Stark shift of (E)-1-chloro-1,3-butadiene at 40 kV/cm

Treat (E)-1-chloro-1,3-butadiene (SMILES C=C/C=C/Cl), with the dihedral C–C–C–C near 180°, as a rigid rotor with principal axes a, b and c, ignoring nuclear spin and any torsion or inversion (whose tunnelling can average away a component of a real dipole). Its calculated dipole (B3LYP/def2-SVPD) is 1.42 D along the a axis and 0.45 D along the b axis. With no angular momentum about the field, a state is a function of the field's direction n = (x, y, z) in the frame (a, b, c). In GHz, with its rounded rotational constants, a coupling of 0.5034 per D·kV/cm and L = −i n×∇ on the unit sphere,

H = 30.81 L_x² + 1.432 L_y² + 1.369 L_z² − 28.6x − 9.1y.

Bound its lowest eigenvalue E, and how well 40 kV/cm orients the dipole. All claims are about this model, not about experiment.

Bounds, including derived ones and any figure marked "at least", are rounded outwards (lower ones down, upper ones up), and the field term's minimum is rounded down. Gaps and percentages come from the printed bounds.

The field term alone gives E ≥ −30.0129. To use the kinetic energy, take Barta's bound E ≥ min Hψ/ψ with ψ = exp(k·n). The linear part of this local energy is (2.801k_x − 28.6)x + (32.179k_y − 9.1)y, when k_z = 0, and the rest is −30.81(n×k)_x² − 1.432(n×k)_y² − 1.369(n×k)_z². Cancelling the linear part, with k ≈ (10.2, 0.283, 0), proves E ≥ −152, worse than before. The better choice k = (2.8, 0.22, 0) has

Hψ/ψ ≈ −20.7572x − 2.0206y − 0.0663x² + 1.6866xy − 10.733y² − 12.7181z².

Add 12.719(x² + y² + z² − 1), which is zero, and complete the squares:

12.65(x + 0.06665y − 0.8203)² + 1.93(y − 0.1651)² + 0.000916z² − 21.2848.

Done in exact fractions, this gives E ≥ −21.285.

From above, k = (3.1, 0.24, 0) has |⟨n⟩| = coth 2|k| − 1/(2|k|) = 0.8391988, with |k| = 3.109276, and energy (0.8391988/3.109276)(1.4005·3.1² + 16.0895·0.24² − 28.6·3.1 − 9.1·0.24). Hence E ≤ −20.636.

For a convergent ladder, keep the spherical harmonics up to J, and within the rest replace the field term by its minimum, about −30.0129. That lowers H and leaves only shell J + 1 coupled; higher shells lie above 1.369(J + 2)(J + 3) − 30.0129. At J = 0 the coupled levels solve E = −28.6²/[3(−27.21 − E)] − 9.1²/[3(2.17 − E)], the rest of shell 1 lies at 2.23, and the bound is the least of all these.

J | lower | Ritz (upper) | gap/|E| | time
0 | −36 | 0 | 174% | 4 ms
1 | −31 | −15 | 77% | 4 ms
2 | −24.5 | −19.5 | 24% | 6 ms
3 | −20.95 | −20.50 | 2.2% | 6 ms
4 | −20.665 | −20.643 | 0.11% | 6 ms
5 | −20.65479 | −20.65401 | 0.0038% | 8 ms
6 | −20.654517 | −20.654498 | 9.2×10⁻⁵% | 10 ms
7 | −20.654512 | −20.654511 | 4.8×10⁻⁶% | 10 ms

So the exponentials miss E by 3.1% from below and 0.090% from above, and the ladder passes them at J = 3 and J = 4. Second-order perturbation theory, −(28.6²/2.801 + 9.1²/32.179)/3 = −98.2, is too low by at least 77. Harmonic libration about the field, with quanta 9.065 and 15.75, gives half their sum less 30.0129, or −17.61, too high by at least 3.0. Taken alone, the dipole along a gives [−20.366, −20.365] and the dipole along b gives [−0.85504, −0.85503]; their sum is too low by at least 0.56.

E is concave in the field, and its slope against the relative field is −√(28.6² + 9.1²)⟨cos⟩, for the angle between dipole and field. At 39.6 and 40.4 kV/cm it is at least −20.40922 and −20.90006, against at most −20.65451 midway. So (−20.40922 + 20.65451)/0.01 ≤ √(28.6² + 9.1²)⟨cos⟩ ≤ (−20.65451 + 20.90006)/0.01, and for (E)-1-chloro-1,3-butadiene ⟨cos⟩ lies in [0.81728, 0.81816]. The last Ritz state has ⟨n⟩ = (0.838, 0.064, 0), uncertified, for a dipole along (0.953, 0.303, 0). The next eigenvalue of this H, 2.801 above E without a field, lies in [−4.827806, −4.827767] by the last row's matrices, which is 15.8267 to 15.8268 above it.

Gaps and ratios use the printed bounds unless stated. Intermediate decimals and uncertified values are each rounded from full precision. The comparisons with E use the table's best bounds, which are tighter than the worked exponentials'.